Levels of a potential that changes its power, bounded by its classical partition function

In the continuum in three dimensions, H = −∇² + V(r) (ħ = 1, mass ½), with V(r) = 4(1 + r²)^(1/4). Bound the lowest level E for ℓ = 0, 1, 2, 3, 4, 5 and 6, from integrals of the Boltzmann factor e^(−tV). Errors, in brackets, are relative to the kinetic energy.

Bounds are rounded outwards (lower ones down, upper ones up). Errors come from the printed numbers, unless stated otherwise.

Dividing out r^ℓ makes each of these levels a ground state in D = 3 + 2ℓ dimensions. There the classical partition function is Z = cJ/t^(D/2), with J = ∫r^(D−1) e^(−tV) dr and c = 2^(1−D)/Γ(D/2). Golden–Thompson gives e^(−tE) ≤ Z for every t (Symanzik's bound). One can instead bound the kinetic energy by the density's entropy (log-Sobolev), and then use Gibbs' variational principle. That raises the bound to E ≥ (D ln(e/2) − ln Z)/t, which is exact for an oscillator. For comparison, Hardy's inequality gives E ≥ min[V + 0.25(D − 2)²/r²]. From above, ψ = e^(−tV/2) has the energy ⟨V⟩ + 0.25t²⟨V′²⟩, where V′ = 2r/(1 + r²)^(3/4). Integrals are enclosed in interval arithmetic, and errors are measured from the middle of a validated node count's interval.

For ℓ = 0, D = 3, c = 1/(2√π) and 6.2128 < E < 6.2129, with a kinetic energy near 0.866.
- Hardy's inequality gives the minimum of V + 0.25/r², at r ≈ 0.77, so E ≥ 4.915 (150%).
- Symanzik, at t = 2.2: J ≈ 0.00004077 and ln Z ≈ −12.556, so E ≥ 5.707 (58%).
- Log-Sobolev, at t = 1.8: J ≈ 0.00032099, so tE is at least about 0.9206 + 10.1913, and E ≥ 6.173 (4.6%). Numerically, Gibbs' step causes 81% of the unrounded error.
- The trial state, at t = 1.8: ⟨V⟩ ≈ 5.3321 and ⟨V′²⟩ ≈ 1.26404, so E ≤ 6.356 (17%).

The log-Sobolev bound in the other sectors:
ℓ | c | t | J | ln Z | lower
1 | 1/(12√π) | 2.1 | 0.00014148 | −13.7755 | 7.290 (4.6%)
2 | 1/(120√π) | 2.4 | 0.00010055 | −17.6289 | 8.240 (4.4%)
3 | 1/(1680√π) | 2.7 | 0.000095031 | −21.7299 | 9.070 (4.0%)
4 | 1/(30240√π) | 3 | 0.00010845 | −26.0609 | 9.812 (3.6%)
5 | 1/(665280√π) | 3.3 | 0.00014122 | −30.6060 | 10.483 (3.3%)
6 | 1/(17297280√π) | 3.5 | 0.00049202 | −34.2511 | 11.101 (3.0%)

The other two lower bounds, the trial state's upper bound, and the true level with its uncertified kinetic energy:
ℓ | Hardy | Symanzik | trial state | E between | ⟨T⟩
1 | 6.36 (81%) | 6.62 (60%) | 7.57 (18%) | 7.3465 and 7.3466 | 1.22
2 | 7.50 (54%) | 7.41 (60%) | 8.57 (18%) | 8.3047 and 8.3048 | 1.48
3 | 8.45 (41%) | 8.12 (60%) | 9.42 (17%) | 9.1380 and 9.1381 | 1.69
4 | 9.28 (32%) | 8.76 (60%) | 10.16 (15%) | 9.8793 and 9.8794 | 1.87
5 | 10.01 (27%) | 9.34 (60%) | 10.84 (14%) | 10.5501 and 10.5502 | 2.02
6 | 10.67 (23%) | 9.87 (60%) | 11.44 (13%) | 11.1652 and 11.1653 | 2.16

Hardy beats Symanzik for ℓ = 2, 3, 4, 5 and 6, but never beats log-Sobolev here.